Model of an ion on a combination sideband and a blue sideband: bounds on ⟨σz⟩

A doublet (σz = ±1, σ₊ = σ₋† = |↑⟩⟨↓|) couples to untruncated oscillators a and b. In units of a's quantum,
H = a†a + 1.5b†b + 0.25σz + 0.3(abσ₊ + a†b†σ₋) + 0.6(a†σ₊ + aσ₋).
Enclose ⟨σz⟩ in the lowest of the states that H connects to |0,0,↓⟩ (no quanta in a, none in b).

Bounds are rounded outwards (lower ones down, upper ones up), and pivots are rounded down. Widths come from the printed numbers.

abσ₊ annihilates |0,0,↓⟩, and a†σ₊ and a†b†σ₋ alternately generate |0,0,↓⟩, |1,0,↑⟩, |2,1,↓⟩, |3,1,↑⟩, |4,2,↓⟩, …. In this chain d(n) = ⟨n|H|n⟩ and β(n) = ⟨n−1|H|n⟩², counting sites from 0.
|2j,j,↓⟩: d(2j) = 2j + 1.5j − 0.25 = 3.5j − 0.25, β(2j) = 0.09j(2j).
|2j+1,j,↑⟩: d(2j+1) = (2j+1) + 1.5j + 0.25 = 3.5j + 1.25, β(2j+1) = 0.36(2j+1).
Thus d = −0.25, 1.25, 3.25, 4.75, 6.75, 8.25, 10.25, 11.75, … and β = 0, 0.36, 0.18, 1.08, 0.72, 1.8, 1.62, 2.52, ….

The lowest state is a trial state for H + εσz, whose lowest level therefore obeys E(ε) ≤ E(0) + ε⟨σz⟩. So E(0) is needed from above, and E(±ε) from below. The state ψ = (100, −36, 4, −1) has Σψ² = 11313 and Σdψ² = −2500 + 1620 + 52 + 4.75 = −823.25, and the links subtract 2(3600√0.36 + 144√0.18 + 4√1.08) ≥ 4450.5, so ⟨H⟩ ≤ (−823.25 − 4450.5)/11313 ≤ −0.4661. Its own value of σz, (−10000 + 1296 − 16 + 1)/11313 ≈ −0.771, is no bound.

For ε = 0.05, d(2j) = 3.5j − 0.3 and d(2j+1) = 3.5j + 1.3. For any weight q > 0, a link can lower the energy by at most qψ(n)² + (β/q)ψ(n−1)², by a completed square. So H ≥ diag R, with R(n) = d(n) − q(n) − β(n+1)/q(n+1) and q(0) = 0. The weights q(2j) = 1.6(2j) and q(2j+1) = 1.6(2j+1) give
R(2j) = 3.5j − 0.3 − 1.6(2j) − 0.225 = 0.3j − 0.525,
R(2j+1) = 3.5j + 1.3 − 1.6(2j+1) − 0.05625(j+1) = 0.24375j − 0.35625.
Beyond site 3, R(n) ≥ R(4) = 0.075 ≥ x = −0.5054, so there the pivots of H − x, eliminated inwards by p(n) = d(n) − x − β(n+1)/p(n+1), are at least q(n). From q(4) = 6.4, rounding down:
p(3): 5.3054 − 0.72/6.4 → 5.1929
p(2): 3.7054 − 1.08/5.1929 → 3.4974
p(1): 1.8054 − 0.18/3.4974 → 1.7539
p(0): 0.2054 − 0.36/1.7539 → 0.0001
All are positive, so E(0.05) ≥ −0.5054.

For ε = −0.05, d(2j) = 3.5j − 0.2 and d(2j+1) = 3.5j + 1.2. The same q gives R(2j) = 0.3j − 0.425 and R(2j+1) = 0.24375j − 0.45625. Beyond site 3, R(n) ≥ R(5) = 0.03125 ≥ x = −0.4284, and from q(4) = 6.4:
p(3): 5.1284 − 0.72/6.4 → 5.0159
p(2): 3.7284 − 1.08/5.0159 → 3.513
p(1): 1.6284 − 0.18/3.513 → 1.5771
p(0): 0.2284 − 0.36/1.5771 → 0.0001
So E(−0.05) ≥ −0.4284.

Hence ⟨σz⟩ ≥ (−0.5054 + 0.4661)/0.05 = −0.786 and ⟨σz⟩ ≤ (−0.4661 + 0.4284)/0.05 = −0.754. With more digits in the energies:
last site kept | ε | lower | upper | width/range of σz
1 | ±0.1 | −0.86 | −0.68 | 0.090
1 | ±0.01 | −1.41 | −0.13 | 0.64
1 | ±0.001 | −7.1 | 5.6 | 6.4
3 | ±0.1 | −0.791 | −0.746 | 0.023
3 | ±0.01 | −0.7733 | −0.7674 | 0.0030
3 | ±0.001 | −0.779 | −0.762 | 0.0085
6 | ±0.1 | −0.791 | −0.746 | 0.023
6 | ±0.01 | −0.7726 | −0.7681 | 0.0023
6 | ±0.001 | −0.77059 | −0.77014 | 2.3e-4

The curvature −E″(0) ≈ 0.43 adds about 0.43|ε| to the width at small ε, while errors in the energies are divided by |ε|. From the row with last site 6 and ε = ±0.001, −0.77059 ≤ ⟨σz⟩ ≤ −0.77014.